Is there a gap in a chain of 3 species with biased exchange?

Each site of an infinite chain has the states |0⟩, |1⟩, |2⟩, and H = Σhᵢ, where hᵢ acts on 2 consecutive sites as 3P₁ + 3P₂ + P₃ + (1/4)P₄, with orthogonal projectors on
P₁: |01⟩ − 3|10⟩
P₂: 2|02⟩ − 3|20⟩
P₃: 2|12⟩ − |21⟩
P₄: |11⟩
Bound Δ, the infimum of the positive spectrum over all finite defects and domain walls between zero-energy states.

All bounds are rounded outwards (lower ones down, upper ones up). The percentage after “at least” comes from the printed bounds, and is rounded down.

The moves conserve the counts N(1) and N(2). Up to period 3, the repeating patterns on which no term acts are 0 and 2.

Upper bounds. H maps a finite defect in such patterns only to other shapes and positions of it, and any positive level among these is at least Δ (z is the Bloch phase per step, tried at ±1). A search of hundreds of defects for low levels gave these examples:
- …000 1 000… only hops, in steps of 1. On it 10H = 30 − 9z − 9z⁻¹. At z = 1 this is 6/5.
- …000 2 000… only hops, in steps of 1. On it 13H = 39 − 18z − 18z⁻¹. At z = 1 this is 3/13.
- …222 1 222… only hops, in steps of 1. On it 5H = 5 − 2z − 2z⁻¹. At z = 1 this is 1/5.

On 3 sites, h₁+h₂ splits the strings on which it acts into connected classes:
001 010 100: [[3,−9,0], [−9,30,−9], [0,−9,27]]/10, eigenvalues 0, 21/10, 39/10
002 020 200 (and 1 more with this spectrum): [[12,−18,0], [−18,39,−18], [0,−18,27]]/13, eigenvalues 0, 21/13, 57/13
011 101 110: [[11,−18,0], [−18,60,−18], [0,−18,59]]/20, characteristic polynomial 400x³ − 2600x² + 4201x − 813, eigenvalues 0.223, 2.27, 4.00
012 021 102 120 201 210: [[143,−52,−117,0,0,0], [−52,146,0,0,−180,0], [−117,0,471,−180,0,0], [0,0,−180,374,0,−52], [0,−180,0,0,309,−117], [0,0,0,−52,−117,377]]/130, eigenvalues 0, 0.819, 1.86, 2.57, 3.88, …
111: 1/2
112 121 211: [[21,−8,0], [−8,20,−8], [0,−8,9]]/20, characteristic polynomial 400x³ − 1000x² + 661x − 93, eigenvalues 0.192, 0.804, 1.50
122 212 221: [[4,−2,0], [−2,5,−2], [0,−2,1]]/5, eigenvalues 0, 3/5, 7/5

Lower bounds. Let εₘ be the least nonzero level of m consecutive terms with open ends. Terms more than 1 apart commute, so their products are ≥ 0, and ‖h‖ ≤ 3. Squaring the block and adding its translates, as Knabe did, then gives Δ ≥ (mεₘ − 3)/(m − 1), which no length below makes positive. A semidefinite program also finds a γ for which H² − γH splits into positive m-term pieces and positive distant products, so Δ ≥ γ.
m | largest matrix | εₘ ≥ | in the class of | unknowns in the program | γ | seconds
2 | 6 | 0.1923 | 112 | 4 | 0.199999 | 0.04
3 | 12 | 0.1733 | 1122 | – | not run | 0.01
4 | 30 | 0.1657 | 11222 | – | not run | 0.02
5 | 90 | 0.1623 | 112222 | – | not run | 0.06
6 | 210 | 0.1607 | 1122222 | – | not run | 0.2

A short certificate, checked exactly, is M = {h₁,h₂} + ΣᵢΣ_P aᵢ(P) g(P) Pᵢ ≥ 0, where h = Σg(P) P:
projector | g | a₁, a₂ | g − Σa
P₁, P₂ | 3 | 3/2, 13/10 | 1/5
P₃ | 1 | 2/5, 2/5 | 1/5
P₄ | 1/4 | −1/2, 11/20 | 1/5
The anticommutators have total weight 1 at distance 1, as in H², and farther terms commute and have products ≥ 0. So the translates of M add up to at most H² − (1/5)H, and Δ ≥ 1/5. On each class of connected states on which a term acts, M is
001 010 100: [[39,−144,81], [−144,558,−378], [81,−378,405]]/100, characteristic polynomial x(5000x² − 50100x + 46683), eigenvalues 0, 1.04, 8.98
002 020 200 (and 1 more with this spectrum): eigenvalues 0, 0.0190, 12.2
011 101 110: [[295,−738,324], [−738,2424,−1530], [324,−1530,1894]]/400, eigenvalues 0.102, 1.73, 9.70
012 021 102 120 201 210: [[1625,−844,−3771,1620,720,0], [−844,2384,468,0,−3600,1620], [−3771,468,13305,−8640,0,720], [1620,0,−8640,8246,468,−2692], [720,−3600,0,468,6177,−4185], [0,1620,720,−2692,−4185,6071]]/1300, eigenvalues 0, 0.105, 0.651, 3.20, 8.93, …
111: 11/80
112 121 211: [[238,−232,64], [−232,288,−136], [64,−136,127]]/400, eigenvalues 0.0148, 0.252, 1.37
122 212 221: [[8,−12,4], [−12,18,−6], [4,−6,2]]/25, eigenvalues 0 (×2), 28/25

The certificate meets the last defect's level, so Δ = 1/5 exactly. The level ε₆ ≤ 0.1608, with <1, 1, 3, 8, 20, 68% of its energy on successive terms, lies at least 19% below Δ: the ends put it inside the bulk gap.